Choosing operators to bound an observable: one C–N π bond and two lone pairs of oxazole

Oxazole (C₃H₃NO, SMILES c1cocn1, with its heavy atoms numbered from the left). Bond lengths in Å: C4–N 1.29. We keep 6 electrons in 6 localized RHF/6-31G orbitals, and freeze the other 30. Filled in the mean field: 1 = sp(O), 2 = p(O), 3 = π(C4–N). Empty: 4 = π*(C4–N), 5 = outer sp(O), 6 = outer p(O). Outer orbitals lie beyond the valence shells.

Let a_p and b_p remove an up and a down electron from orbital p, and E_pq = a_p†a_q + b_p†b_q. Then H = Σ h_pq E_pq + ½ Σ (pq|rs) (E_pq E_rs − δ_qr E_ps) is defined by these rounded integrals, with h_pq = h_qp and (pq|rs) = (qp|rs) = (rs|pq). Any others are set to zero. That can drop small repulsion integrals. With that and the rounding, this H is only a model of the active space. Energies are in millihartree.
h11 = −3433, h22 = −3086, h33 = −2001, h44 = −1853, h55 = −1602, h66 = −1522, h15 = 542, h23 = −100, h24 = 294, h26 = 460, h34 = −132, h36 = −27, h46 = −214
(11|11) = 902, (11|22) = 666, (11|33) = 243, (11|44) = 322, (11|55) = 727, (11|66) = 592, (22|22) = 674, (22|33) = 280, (22|44) = 354, (22|55) = 559, (22|66) = 588, (33|33) = 484, (33|44) = 466, (33|55) = 228, (33|66) = 259, (44|44) = 490, (44|55) = 292, (44|66) = 322, (55|55) = 644, (55|66) = 524, (66|66) = 552
(12|12) = 75, (14|14) = 12, (15|15) = 163, (16|16) = 26, (23|23) = 12, (24|24) = 56, (25|25) = 23, (26|26) = 119, (34|34) = 133, (36|36) = 5, (45|45) = 4, (46|46) = 30, (56|56) = 56
(11|15) = −218, (11|23) = 6, (11|24) = −134, (11|26) = −151, (11|34) = 46, (11|36) = 8, (11|46) = 87, (22|15) = −150, (22|23) = 10, (22|24) = −118, (22|26) = −146, (22|34) = 48, (22|36) = 9, (22|46) = 83, (33|15) = −17, (33|24) = 48, (33|26) = −17, (33|34) = −49, (33|36) = −4, (33|46) = −24, (44|15) = −40, (44|23) = 14, (44|24) = 32, (44|26) = −43, (44|34) = −3, (44|36) = −7, (44|46) = −14, (55|15) = −139, (55|23) = 6, (55|24) = −101, (55|26) = −105, (55|34) = 41, (55|36) = 6, (55|46) = 65, (66|15) = −118, (66|23) = 9, (66|24) = −97, (66|26) = −111, (66|34) = 44, (66|36) = 8, (66|46) = 70
(12|13) = −3, (12|14) = −29, (12|16) = −18, (12|25) = −11, (12|45) = 9, (12|56) = 54, (14|16) = 8, (14|25) = 6, (14|45) = −3, (14|56) = −21, (15|24) = 51, (15|26) = 101, (15|34) = −5, (15|36) = −4, (15|46) = −45, (16|25) = 24, (16|45) = −9, (16|56) = −3, (23|24) = 6, (23|34) = 34, (23|36) = −4, (24|26) = 52, (24|34) = −3, (24|36) = −5, (24|46) = −36, (25|45) = −8, (26|34) = −5, (26|46) = −46, (34|36) = −15, (34|46) = 3, (36|46) = 5, (45|56) = 4

E₀ is the lowest energy of this finite-basis H for 6 electrons with total spin 0. ⟨H⟩ is linear in the moments γ_pq = ⟨E_pq⟩ and Γ(pq|rs) = ⟨E_pq E_rs⟩ − δ_qr γ_ps, the spin-free one- and two-electron reduced density matrices (RDMs). As H is real, we can take the state to be real, with γ_pq = γ_qp and Γ(pq|rs) = Γ(rs|pq) = Γ(qp|sr). Minimizing ⟨H⟩ over all values of the moments that meet a chosen set of necessary conditions is a semidefinite program, and gives a lower bound (the variational 2-RDM method, or bootstrap).

Our operators are the excitations E_pq, the triplet excitations M_pq = √6 b_p†a_q, the singlet pairs S_pq = b_q a_p + b_p a_q, the triplet pairs T_pq = √6 a_q a_p, the hole pairs S† and T†, and c_p = √2 a_p and c†. The square roots only clear fractions. Averaging a state over all directions of its spin leaves γ and Γ unchanged, so we always do so, for trial states too. Then γ and Γ determine the averages of our operators' products. Normal ordering gives
⟨E_pq†E_rs⟩ = δ_pr γ_qs + Γ(qp|rs)
⟨T_pq†T_rs⟩ = Γ(pr|qs) − Γ(ps|qr)

The N-representability conditions that we impose are:
- Sum rules, two for the number of electrons and one for the total spin: Σ γ_pp = 6, Σ_r Γ(pq|rr) = 5γ_pq and Σ_r Γ(pr|rq) = −γ_pq.
- Box bounds: 0 ≤ γ_pp ≤ 2, 0 ≤ Γ(pp|qq) ≤ 4, and any other γ is within ±1 and Γ within ±2.
- ⟨A†A⟩ ≥ 0 for each single operator A above.
- The square O†O has ⟨O†O⟩ ≥ 0 for every real combination O of the operators in a chosen basis, so that their moment matrix ⟨A†B⟩ is positive semidefinite. It has a block for each type of operator, and the constant 1 counts as type E. Complete blocks give the P (S, T), Q (S†, T†) and G (E, M) conditions.

This H is small enough to diagonalize, so we do that first. To make a trial state, we take the main kets of the exact lowest state, and optimize and round their amplitudes. This trial state, which we don't normalize, gives an upper bound. In its kets, pq creates the singlet pair a_p†b_q† + a_q†b_p†, and pp creates a_p†b_p†.
ψ = 500|11 22 33⟩ − 82|11 22 44⟩ − 25|22 33 55⟩ − 20|11 33 66⟩ − 18|11 33 44⟩ − 13|11 33 46⟩ − 10|15 26 33⟩ − 8|15 24 33⟩ + 7|11 22 34⟩ − 7|11 23 44⟩ + 6|11 22 46⟩ + 5|12 33 56⟩ − 4|11 33 55⟩ + 4|11 44 66⟩ − 4|22 33 66⟩ + 4|22 44 55⟩ − 2|11 23 46⟩ + 2|12 33 45⟩ − 2|15 22 44⟩ + 2|15 26 44⟩ + 2|15 33 44⟩ − 2|22 33 44⟩ − 2|22 33 46⟩ + 2|33 55 66⟩ + |11 24 66⟩ + |15 22 36⟩ + |33 46 55⟩
Its energy is U ≈ −10452.013, and its correlation energy, counted from its first ket, is 54. The orbitals hold 1.99, 1.99, 1.95, 0.06, 0.01 and 0.01 electrons, each rounded separately. By the gap we mean U minus the lower bound, and by a gain or loss a rise or fall of the lower bound. We also solve with complete blocks beforehand, and use that bound and E₀ to judge our progress and decide when to stop.

We want to bound X = Γ(15|15) in the lowest state with this number and spin. It is twice the amplitude for moving a pair between orbitals 1 and 5, and is −0.099 in ψ. That lowest state has ⟨H⟩ ≤ U, so we add that to the conditions, and find the least and the greatest X that they allow. We start from 78 operators, add 4 by a greedy search for the energy's bound, and drop 15 that add little to it. That gives this basis:
Block E: E15, E26, E42, E51
Block M: all but M33
Block S: all but S12, S13, S14, S23, S34, S35 and S45
Block S†: all but S13†, S14†, S16†, S25†, S26†, S35† and S45†

We first find the interval that complete blocks allow, so that we can stop if ours gets nearly as narrow. At each step we look for single operators or groups of up to three that would rule out the solution at either end, and shortlist them by cheap estimates that use ψ. We try each candidate by solving for both ends again, and keep the one that narrows the interval most per operator. Those that we show or work through are picked afterwards: the winner, the best for each end and for the energy, and a sample that favours the better ones. We give each with the lowest eigenvalue that its block would have at each end's solution, and with what it would gain for the energy's own lower bound. The ends are rounded outwards, and their rises and falls follow from the rounded ends. Choices are made before rounding, and ties or very near ties are broken arbitrarily. Gains, losses and computed bounds follow from the rounded gaps, so a very small gain or loss shows as zero. Moments, matrix entries, weights and other diagnostics are each rounded from unrounded values, so they can disagree in the last digits, or show as zero when small. Numbers are computed in floating point unless they are called proved. Proved bounds are also rounded outwards, and the proof rounds U up. By the minimizer we mean the optimal moments, taken near their analytic centre if they aren't unique.

Step 1. Now −0.588 ≤ X ≤ 0.346, and the gap is 73.2. We try 24 candidates, and show 6.
The solution with the least X has Γ(15|46) = 0.40 (0.00 in ψ; coefficient −90 in ⟨H⟩, counting every term with this moment), Γ(15|15) = −0.59 (−0.10 in ψ; coefficient 163 in ⟨H⟩), γ11 = 1.77, γ44 = 0.51, γ55 = 0.23, Γ(15|51) = 0.00, Γ(15|64) = 0.01 and Γ(46|64) = −0.02. For O = E15 − 0.6 E64 + 0.3 E51,
⟨O†O⟩ = [γ55 + Γ(15|51)] + 0.36[γ44 + Γ(46|64)] + 0.09[γ11 + Γ(15|51)] − 1.2Γ(15|46) + 0.6Γ(15|15) − 0.36Γ(15|64) = 0.23 + 0.18 + 0.16 − 0.48 − 0.35 + 0.00 = −0.26, against 0.15 in ψ.
add | eigenvalue at the least X | at the greatest | rise of the least X | fall of the greatest | gain for the energy
E11, E33, E44 | −0.69 | −0.38 | 0.181 | 0.183 | 30.2
E11, E33, E64 | −0.69 | −0.39 | 0.150 | 0.143 | 23.6
E23 | −0.022 | −0.056 | 0.001 | 0.005 | 1.0
E55 | −0.028 | −0.050 | 0.007 | 0.029 | 1.3
E62 | −0.086 | −0.15 | 0.035 | 0.134 | 18.2
E64 | −0.21 | −0.15 | 0.040 | 0.042 | 8.4
We keep E62, which moves an electron from p(O) to outer p(O).

Step 2. Now −0.553 ≤ X ≤ 0.212, and the gap is 55.0. We try 25 candidates, and show 8.
The solution with the least X has Γ(11|44) = 0.86 (0.12 in ψ), Γ(33|33) = 1.34 (1.95 in ψ), γ33 = 1.56 (1.95 in ψ), γ11 = 1.79, γ44 = 0.48, Γ(11|11) = 1.75, Γ(11|33) = 3.05, Γ(33|44) = 0.14 and Γ(44|44) = 0.34. For O = E11 − E33 − 0.8 E44,
⟨O†O⟩ = [γ11 + Γ(11|11)] + [γ33 + Γ(33|33)] + 0.64[γ44 + Γ(44|44)] − 2Γ(11|33) − 1.6Γ(11|44) + 1.6Γ(33|44) = 3.54 + 2.90 + 0.52 − 6.10 − 1.38 + 0.22 = −0.30, against 0.026 in ψ.
add | at the least | at the greatest | rise | fall | energy
E11, E33 | −0.56 | −0.22 | 0.140 | 0.086 | 19.2
E11, E33, E44 | −0.70 | −0.29 | 0.203 | 0.129 | 29.0
E22, E24, E33 | −0.77 | −0.29 | 0.160 | 0.102 | 22.5
E33 | −0.070 | −0.011 | 0.019 | 0.007 | 0.8
E34 | −0.028 | −0.0093 | 0.002 | 0.002 | 0.7
E43 | −0.010 | −0.0073 | 0.001 | 0.002 | 0.5
E55 | −0.043 | −0.018 | 0.010 | 0.007 | 1.1
E64 | −0.20 | −0.10 | 0.044 | 0.039 | 7.4
We keep E11 and E33.

Step 3. Now −0.413 ≤ X ≤ 0.126, and the gap is 35.8. We try 24 candidates, and show 7.
The solution with the least X has Γ(24|55) = 0.10 (0.00 in ψ; coefficient −202 in ⟨H⟩) and Γ(24|42) = −0.19 (−0.05 in ψ; coefficient 56 in ⟨H⟩). For A = E26, B = E24, C = E55 and D = E44,
⟨A†A⟩ = γ66 + Γ(26|62) = 0.056
⟨A†B⟩ = γ46 + Γ(24|62) = 0.003, ⟨B†B⟩ = γ44 + Γ(24|42) = 0.061
⟨A†C⟩ = Γ(26|55) = 0.052, ⟨B†C⟩ = Γ(24|55) = 0.102, ⟨C†C⟩ = γ55 + Γ(55|55) = 0.20
⟨A†D⟩ = Γ(26|44) = −0.127, ⟨B†D⟩ = Γ(24|44) = −0.018, ⟨C†D⟩ = Γ(44|55) = 0.09, ⟨D†D⟩ = γ44 + Γ(44|44) = 0.46
So O = A + 0.9B − 0.8C + 0.4D has ⟨O†O⟩ = −0.090, against 0.055 in ψ.
add | at the least | at the greatest | rise | fall | energy
E22 | −0.047 | −0.012 | 0.011 | 0.004 | 0.8
E24, E44, E55 | −0.32 | −0.13 | 0.141 | 0.082 | 19.2
E24, E64 | −0.26 | −0.12 | 0.084 | 0.059 | 13.4
E44 | −0.14 | −0.060 | 0.063 | 0.043 | 9.8
E55 | −0.048 | −0.026 | 0.011 | 0.011 | 2.1
E64 | −0.095 | −0.057 | 0.026 | 0.021 | 4.8
S34 | −0.048 | −0.028 | 0.003 | 0.005 | 1.2
We keep E44, which counts the electrons in π*(C4–N).

Step 4. Now −0.350 ≤ X ≤ 0.083, and the gap is 25.97. We try 25 candidates, and show 7.
The solution with the greatest X has Γ(11|44) = 0.16 (0.12 in ψ) and Γ(33|33) = 1.89 (1.95 in ψ). For A = E11, B = E33, C = E44 and D = E66,
⟨A†A⟩ = γ11 + Γ(11|11) = 3.944
⟨A†B⟩ = Γ(11|33) = 3.802, ⟨B†B⟩ = γ33 + Γ(33|33) = 3.805
⟨A†C⟩ = Γ(11|44) = 0.160, ⟨B†C⟩ = Γ(33|44) = 0.004, ⟨C†C⟩ = γ44 + Γ(44|44) = 0.171
⟨A†D⟩ = Γ(11|66) = 0.008, ⟨B†D⟩ = Γ(33|66) = 0.010, ⟨C†D⟩ = Γ(44|66) = 0.033, ⟨D†D⟩ = γ66 + Γ(66|66) = 0.033
So O = A − B − C + 0.8D has ⟨O†O⟩ = −0.031, against 0.026 in ψ.
add | at the least | at the greatest | rise | fall | energy
E22 | −0.0089 | −0.0066 | 0.003 | 0.003 | 0.26
E24 | −0.12 | −0.033 | 0.033 | 0.020 | 4.18
E46 | −0.055 | −0.035 | 0.013 | 0.014 | 2.68
E64 | −0.058 | −0.041 | 0.015 | 0.022 | 4.13
E66 | −0.0043 | −0.0094 | 0.001 | 0.002 | 0.46
S45† | −0.0033 | −0.0087 | 0.001 | 0.003 | 0.65
T23†, T34†, T36† | −0.20 | −0.060 | 0.041 | 0.020 | 5.08
We keep E24, which moves an electron from π*(C4–N) to p(O).

Step 5. Now −0.317 ≤ X ≤ 0.063, and the gap is 21.79. We try 23 candidates, and show 7.
The solution with the least X has Γ(33|46) = 0.075 (0.01 in ψ; coefficient −48 in ⟨H⟩), Γ(46|64) = −0.024 (0.001 in ψ; coefficient 30 in ⟨H⟩), Γ(11|46) = −0.023 (0.002 in ψ; coefficient 174 in ⟨H⟩), γ11 = 1.94, γ33 = 1.89, γ66 = 0.030, Γ(11|11) = 1.93, Γ(11|33) = 3.71 and Γ(33|33) = 1.86. For O = E46 + 0.4 E11 − 0.4 E33,
⟨O†O⟩ = [γ66 + Γ(46|64)] + 0.16[γ11 + Γ(11|11)] + 0.16[γ33 + Γ(33|33)] + 0.8Γ(11|46) − 0.8Γ(33|46) − 0.32Γ(11|33) = 0.006 + 0.619 + 0.600 − 0.018 − 0.060 − 1.187 = −0.040, against 0.021 in ψ.
add | at the least | at the greatest | rise | fall | energy
E34 | −0.089 | −0.0068 | 0.007 | 0.002 | 0.84
E46 | −0.063 | −0.040 | 0.036 | 0.039 | 7.12
E55 | −0.070 | −0.025 | 0.045 | 0.019 | 5.24
E63 | −0.017 | −0.0091 | 0.005 | 0.003 | 0.50
S34 | −0.045 | −0.016 | 0.009 | 0.008 | 1.48
S14† | −0.0021 | −0.0050 | 0.001 | 0.003 | 0.16
S16† | −0.000046 | −0.0039 | 0.000 | 0.001 | 0.02
We keep E46, which moves an electron from outer p(O) to π*(C4–N).

Step 6. Now −0.281 ≤ X ≤ 0.024, and the gap is 14.67. We try 24 candidates, and show 6.
The solution with the least X has γ44 = 0.0853 (0.059 in ψ), Γ(33|33) = 1.905 (1.95 in ψ), γ33 = 1.9201, Γ(33|44) = 0.013 and Γ(44|44) = 0.068. For O = E33 + E44 − 2,
⟨O†O⟩ = [γ33 + Γ(33|33)] + [γ44 + Γ(44|44)] + 4 + 2Γ(33|44) − 4γ33 − 4γ44 = 3.8251 + 0.1533 + 4.0000 + 0.0260 − 7.6804 − 0.3412 = −0.0172, against 0.0085 in ψ.
add | at the least | at the greatest | rise | fall | energy
1 | −0.017 | −0.0056 | 0.032 | 0.019 | 2.88
E22 | −0.031 | −0.014 | 0.020 | 0.009 | 1.17
E43 | −0.064 | −0.029 | 0.010 | 0.008 | 1.23
E55 | −0.044 | −0.011 | 0.029 | 0.012 | 2.26
E64 | −0.016 | −0.015 | 0.010 | 0.010 | 1.61
S16† | −0.000065 | −0.0042 | 0.000 | 0.002 | 0.06
We keep the constant.

Step 7. Now −0.249 ≤ X ≤ 0.005, and the gap is 11.79. We try 21 candidates, and show 4.
The solution with the least X has Γ(12|65) = −0.034 (−0.008 in ψ; coefficient 108 in ⟨H⟩) and Γ(56|65) = −0.014 (0.000 in ψ; coefficient 56 in ⟨H⟩). For A = E56, B = E12 and C = E54,
⟨A†A⟩ = γ66 + Γ(56|65) = 0
⟨A†B⟩ = Γ(12|65) = −0.034, ⟨B†B⟩ = γ22 + Γ(12|21) = 0.02
⟨A†C⟩ = γ46 + Γ(45|56) = −0.009, ⟨B†C⟩ = Γ(12|45) = −0.03, ⟨C†C⟩ = γ44 + Γ(45|54) = 0.05
So O = A + 0.8B + 0.4C has ⟨O†O⟩ = −0.060, against 0.0082 in ψ.
add | at the least | at the greatest | rise | fall | energy
E12, E54, E56 | −0.031 | −0.0048 | 0.024 | 0.003 | 3.20
E22 | −0.0034 | −0.0018 | 0.002 | 0.001 | 0.30
E43 | −0.10 | −0.035 | 0.016 | 0.010 | 1.37
E64 | −0.011 | −0.010 | 0.008 | 0.008 | 1.67
We keep E43, which moves an electron from π(C4–N) to π*(C4–N).

Step 8. Now −0.233 ≤ X ≤ −0.005, and the gap is 10.42. We try 22 candidates, and show 7.
The solution with the greatest X has Γ(15|46) = 0.027 (0.000 in ψ; coefficient −90 in ⟨H⟩). For A = E15, B = E64 and C = E62,
⟨A†A⟩ = γ55 + Γ(15|51) = 0.0119
⟨A†B⟩ = Γ(15|46) = 0.027, ⟨B†B⟩ = γ44 + Γ(46|64) = 0.070
⟨A†C⟩ = Γ(15|26) = −0.121, ⟨B†C⟩ = γ24 + Γ(26|64) = 0.01, ⟨C†C⟩ = γ22 + Γ(26|62) = 1.99
So O = A − 0.4B + 0.06C has ⟨O†O⟩ = −0.0063, against 0.017 in ψ.
add | at the least | at the greatest | rise | fall | energy
E12, E14, E56 | −0.026 | −0.012 | 0.020 | 0.005 | 3.07
E12, E56 | −0.024 | −0.0055 | 0.019 | 0.003 | 2.89
E55 | −0.0059 | −0.00062 | 0.011 | 0.000 | 1.11
E64 | −0.013 | −0.010 | 0.008 | 0.007 | 1.47
S23 | −0.0042 | −0.0021 | 0.001 | 0.000 | 0.09
S45† | −0.0073 | −0.0032 | 0.004 | 0.002 | 0.87
T24†, T26†, T34† | −0.029 | −0.019 | 0.006 | 0.001 | 0.54
We keep E64, which moves an electron from π*(C4–N) to outer p(O).

Step 9. Now −0.225 ≤ X ≤ −0.012, and the gap is 8.95. We try 25 candidates, and show 8.
The solution with the least X has Γ(15|36) = 0.217 (0.01 in ψ; coefficient −8 in ⟨H⟩), Γ(15|15) = −0.224 (−0.10 in ψ; coefficient 163 in ⟨H⟩), γ11 = 1.97, γ33 = 1.94, γ55 = 0.032, Γ(15|51) = 0.003, Γ(15|63) = 0.01 and Γ(36|63) = −0.01. For O = E15 + 0.1 E51 − 0.1 E63,
⟨O†O⟩ = [γ55 + Γ(15|51)] + 0.01[γ11 + Γ(15|51)] + 0.01[γ33 + Γ(36|63)] + 0.2Γ(15|15) − 0.2Γ(15|36) − 0.02Γ(15|63) = 0.0350 + 0.0197 + 0.0193 − 0.0448 − 0.0434 − 0.0002 = −0.0144, against 0.031 in ψ.
add | at the least | at the greatest | rise | fall | energy
E12, E56 | −0.023 | −0.0062 | 0.019 | 0.004 | 2.73
E21, E56, E65 | −0.021 | −0.0056 | 0.012 | 0.003 | 1.48
E55 | −0.0057 | −0.00057 | 0.011 | 0.001 | 0.91
E63 | −0.025 | −0.010 | 0.008 | 0.005 | 1.08
S23 | −0.0053 | −0.0024 | 0.002 | 0.001 | 0.07
S14† | −0.0047 | −0.0026 | 0.002 | 0.001 | 0.12
S26† | −0.0063 | −0.0023 | 0.002 | 0.001 | 0.22
T24†, T26†, T34† | −0.030 | −0.019 | 0.007 | 0.002 | 0.59
We keep E63, which moves an electron from π(C4–N) to outer p(O).

Step 10. Now −0.217 ≤ X ≤ −0.017, and the gap is 7.87. We try 22 candidates, and show 5.
The solution with the greatest X has Γ(24|63) = 0.009 (0.000 in ψ; coefficient −10 in ⟨H⟩) and Γ(15|63) = −0.006 (−0.001 in ψ; coefficient −8 in ⟨H⟩). For A = E36, B = E24 and C = E15,
⟨A†A⟩ = γ66 + Γ(36|63) = 0.004
⟨A†B⟩ = Γ(24|63) = 0.009, ⟨B†B⟩ = γ44 + Γ(24|42) = 0.011
⟨A†C⟩ = Γ(15|63) = −0.006, ⟨B†C⟩ = Γ(15|42) = 0.008, ⟨C†C⟩ = γ55 + Γ(15|51) = 0.012
So O = A − 0.8B + 0.6C has ⟨O†O⟩ = −0.014, against 0.0009 in ψ.
add | at the least | at the greatest | rise | fall | energy
E12, E56 | −0.023 | −0.0062 | 0.020 | 0.005 | 2.54
E36 | −0.017 | −0.012 | 0.003 | 0.003 | 0.41
E55 | −0.0062 | −0.00090 | 0.011 | 0.001 | 0.90
S34 | −0.012 | −0.0072 | 0.001 | 0.001 | 0.12
S45† | −0.0084 | −0.0040 | 0.006 | 0.004 | 0.98
We keep E12 and E56.

Step 11. Now −0.197 ≤ X ≤ −0.022, and the gap is 5.33. We try 23 candidates, and show 8.
The solution with the least X has γ55 = 0.025 (0.009 in ψ) and Γ(11|11) = 1.970 (1.987 in ψ). For A = E55, B = E11 and C = 1,
⟨A†A⟩ = γ55 + Γ(55|55) = 0.0449
⟨A†B⟩ = Γ(11|55) = 0.0033, ⟨B†B⟩ = γ11 + Γ(11|11) = 3.9450
⟨A†C⟩ = γ55 = 0.0251, ⟨B†C⟩ = γ11 = 1.9749, ⟨C†C⟩ = 1
So O = A + 0.97B − 1.94C has ⟨O†O⟩ = −0.0034, against 0.00066 in ψ.
add | at the least | at the greatest | rise | fall | energy
E14 | −0.0023 | −0.0050 | 0.002 | 0.001 | 0.05
E22 | −0.0036 | −0.00024 | 0.002 | 0.000 | 0.01
E23 | −0.0053 | −0.0076 | 0.000 | 0.001 | 0.11
E34 | −0.027 | −0.011 | 0.002 | 0.001 | 0.15
E36 | −0.013 | −0.010 | 0.002 | 0.002 | 0.34
E54 | −0.0075 | −0.00054 | 0.006 | 0.000 | 0.44
E55 | −0.0047 | −0.0010 | 0.009 | 0.001 | 0.44
S23 | −0.0038 | −0.0015 | 0.001 | 0.000 | 0.06
We keep E55, which counts the electrons in outer sp(O).

Step 12. Now −0.188 ≤ X ≤ −0.023, and the gap is 4.89. We try 27 candidates, and show 6.
The solution with the least X has Γ(24|63) = 0.011 (0.000 in ψ; coefficient −10 in ⟨H⟩) and Γ(24|36) = 0.037 (0.008 in ψ; coefficient −10 in ⟨H⟩). For A = E36, B = E24 and C = E42,
⟨A†A⟩ = γ66 + Γ(36|63) = 0.000
⟨A†B⟩ = Γ(24|63) = 0.011, ⟨B†B⟩ = γ44 + Γ(24|42) = 0.011
⟨A†C⟩ = Γ(24|36) = 0.037, ⟨B†C⟩ = Γ(24|24) = −0.10, ⟨C†C⟩ = γ22 + Γ(24|42) = 1.93
So O = A − 0.8B − 0.1C has ⟨O†O⟩ = −0.015, against 0.012 in ψ.
add | at the least | at the greatest | rise | fall | energy
E34 | −0.035 | −0.012 | 0.003 | 0.001 | 0.22
E36 | −0.019 | −0.013 | 0.003 | 0.002 | 0.34
E45 | −0.00042 | −0.00072 | 0.000 | 0.000 | 0.00
S34 | −0.0077 | −0.0060 | 0.001 | 0.000 | 0.13
S14† | 0 | −0.0016 | 0.000 | 0.000 | 0.00
S26† | −0.0044 | −0.0022 | 0.001 | 0.000 | 0.11
We keep E36, which moves an electron from outer p(O) to π(C4–N).

Step 13. Now −0.185 ≤ X ≤ −0.025, and the gap is 4.55. We try 28 candidates, and show 10.
The solution with the least X has Γ(25|52) = −0.022 (−0.009 in ψ; coefficient 23 in ⟨H⟩) and Γ(12|65) = −0.017 (−0.008 in ψ; coefficient 108 in ⟨H⟩). For A = E25, B = E56 and C = E12,
⟨A†A⟩ = γ55 + Γ(25|52) = 0
⟨A†B⟩ = Γ(25|65) = −0.00036, ⟨B†B⟩ = γ66 + Γ(56|65) = 0.0125
⟨A†C⟩ = Γ(12|52) = −0.00019, ⟨B†C⟩ = Γ(12|65) = −0.0166, ⟨C†C⟩ = γ22 + Γ(12|21) = 0.0220
So O = A + 0.8B + 0.6C has ⟨O†O⟩ = −0.00082, against 0.0013 in ψ.
add | at the least | at the greatest | rise | fall | energy
E16, E21, E35 | −0.0068 | −0.0012 | 0.001 | 0.001 | 0.05
E34 | −0.037 | −0.0093 | 0.002 | 0.001 | 0.10
E22 | −0.0017 | −0.00054 | 0.002 | 0.001 | 0.06
E25 | −0.00040 | 0 | 0.000 | 0.000 | 0.00
E54 | −0.0019 | −0.00026 | 0.003 | 0.001 | 0.24
S12 | 0 | −0.0028 | 0.000 | 0.002 | 0.00
S23 | −0.0036 | −0.0017 | 0.001 | 0.001 | 0.09
S13† | 0 | −0.00079 | 0.000 | 0.000 | 0.00
S14†, S45† | −0.0027 | −0.0027 | 0.001 | 0.003 | 0.15
T15, T46 | −0.0094 | −0.000082 | 0.001 | 0.000 | 0.00
We keep E34, which moves an electron from π*(C4–N) to π(C4–N).

Step 14. Now −0.183 ≤ X ≤ −0.026, and the gap is 4.45. We try 28 candidates, and show 9.
The solution with the least X has Γ(16|54) = −0.010 (0.000 in ψ; coefficient −18 in ⟨H⟩), Γ(14|56) = 0.009 (0.000 in ψ; coefficient −42 in ⟨H⟩), Γ(11|55) = 0.004, Γ(15|51) = 0.004, Γ(44|66) = 0.005 and Γ(46|64) = 0.000. For O = T15 − 0.9 T46,
⟨O†O⟩ = [Γ(11|55) − Γ(15|51)] + 0.81[Γ(44|66) − Γ(46|64)] − 1.8[Γ(14|56) − Γ(16|54)] = 0.000 + 0.004 − 0.034 = −0.030, against 0.0015 in ψ.
add | at the least | at the greatest | rise | fall | energy
E13 | −0.00073 | −0.00065 | 0.001 | 0.000 | 0.02
E16 | −0.0012 | −0.00017 | 0.001 | 0.000 | 0.04
E54 | −0.0018 | −0.00022 | 0.003 | 0.001 | 0.22
E66 | −0.0017 | −0.00037 | 0.003 | 0.000 | 0.08
S12 | 0 | −0.0026 | 0.000 | 0.002 | 0.00
S23 | −0.0041 | −0.0017 | 0.002 | 0.001 | 0.12
S45† | −0.0016 | −0.0016 | 0.001 | 0.002 | 0.13
T15, T26 | −0.0055 | −0.0047 | 0.001 | 0.002 | 0.06
T15, T46 | −0.016 | −0.000037 | 0.001 | 0.000 | 0.01
We keep E54, which moves an electron from π*(C4–N) to outer sp(O).

We have added 16 operators. We stop here to keep the program small. A greedy search for the energy's bound, in which we allow larger groups, would have added the constant, E11, E12, E22, E24, E33, E36, E43, E44, E46, E54, E55, E56, E62, E63 and E64 instead.
basis | least X | greatest X | energy's gap
chosen for X | −0.180 | −0.027 | 4.23
chosen for the energy | −0.181 | −0.026 | 4.23
complete | −0.151 | −0.057 | 1.570

For a proof, we bound H + fX from below with our basis, where 1/|f| is about the multiplier of the energy condition at each end. The certificates, rounded to rational numbers and verified in exact arithmetic, prove that in every state with this number and spin:
⟨H⟩ + 110X ≥ −10471.78, so ⟨H⟩ ≤ −10452.01 gives X ≥ −0.180.
⟨H⟩ − 110X ≥ −10449.04, so ⟨H⟩ ≤ −10452.01 gives X ≤ −0.027.
So we have proved −0.180 ≤ X ≤ −0.027 in the lowest state of this H with this number and spin. The exact state from our earlier diagonalization has X ≈ −0.101.